Densest packings on the square-kagome lattice that avoid given separations

The infinite square-kagome lattice has sites (−1,−1), (1,−1), (−1,1), (1,1) of type A and (3,0), (0,3) of type B, repeated with periods (6,0) and (0,6), with metric R² = x² + y². Each site has an occupation n = 0 or 1. Pairs fall into symmetry classes, and no two particles may form a pair of an excluded class.

class | R² | example | pairs per site
1 | 4 | (−1,1) to (1,1), A–A | 2/3
3 | 8 | (−1,−1) to (1,1), A–A | 1/3
4 | 16 | (1,1) to (5,1), A–A | 2/3
5 | 17 | (1,1) to (−3,0), A–B | 4/3
6 | 18 | (3,0) to (0,3), B–B | 2/3
8 | 29 | (5,1) to (0,3), A–B | 4/3

Bound the greatest density θ of this hard-core gas, over all configurations, when the excluded classes are {1, 4, 5}, {1, 3, 4, 5}, {1, 3, 4, 5, 6} or {1, 3, 4, 5, 6, 8}.

An inequality that holds in every state of a small cluster can be averaged over all the cluster's symmetry images. That makes it a linear constraint on θ = ⟨n⟩ in any configuration, periodic or not. Below, a, b, c, … are the values on a cluster's sites, in order, and brackets give the classes of their pairs. In terms of the densities on each type of site, θ = (2θ_A + θ_B)/3.

Excluding {1, 4, 5}.
On the pair a (−1,1), b (1,1) [types AA; excluded], ⟨(1−a)(1−b)⟩ = 1 − 2θ_A ≥ 0. Hence θ ≤ 2/3.
On (−3,0), (1,1) [types BA; excluded], ⟨(1−a)(1−b)⟩ = 1 − θ_A − θ_B ≥ 0. With the constraints so far, θ ≤ 1/2.
On the triangle a (1,−1), b (−3,0), c (1,1) [types ABA; all pairs excluded], only one particle fits, so 1 − 2θ_A − θ_B ≥ 0. With the constraints so far, θ ≤ 1/3.
With particles only where x + y ≡ 1, 2 mod 3 (6-site cell), θ = 1/3 is attained.

Excluding {1, 3, 4, 5}. The bound θ ≤ 1/3 still holds.
With vacancies on type A and particles on type B, θ = 1/3 is attained.

Excluding {1, 3, 4, 5, 6}.
On the square a (−1,−1), b (1,−1), c (−1,1), d (1,1) [types AAAA; all pairs excluded], only one particle fits, so 1 − 4θ_A ≥ 0. That gains nothing yet.
On a (−1,−1), b (1,−1), c (3,0), d (−1,1), e (1,1), f (0,3) [types AABAAB; ab, ac, ad, ae, af, bd, be, bf, cd, cf, de excluded; bc, ce, df, ef in a further class 2, with R² = 5], ⟨e(1−c)(1−f) + (1−a)(1−b)(1−c)(1−d)(1−f)⟩ = 1 − 2θ_A − 2θ_B ≥ 0. With the constraints so far, θ ≤ 1/4.
With particles only at (1,−1), (3,0), (5,1), with periods (6,6), (6,−6) (12-site cell), θ = 1/4 is attained.

Excluding {1, 3, 4, 5, 6, 8}. The bound θ ≤ 1/4 still holds.
With the same packing, θ = 1/4 is attained.

excluded classes | sites in the largest cluster that the bound uses | upper bound | packing's density | gap relative to that density
{1, 4, 5} | 3 | 1/3 | 1/3 | 0
{1, 3, 4, 5} | 3 | 1/3 | 1/3 | 0
{1, 3, 4, 5, 6} | 6 | 1/4 | 1/4 | 0
{1, 3, 4, 5, 6, 8} | 6 | 1/4 | 1/4 | 0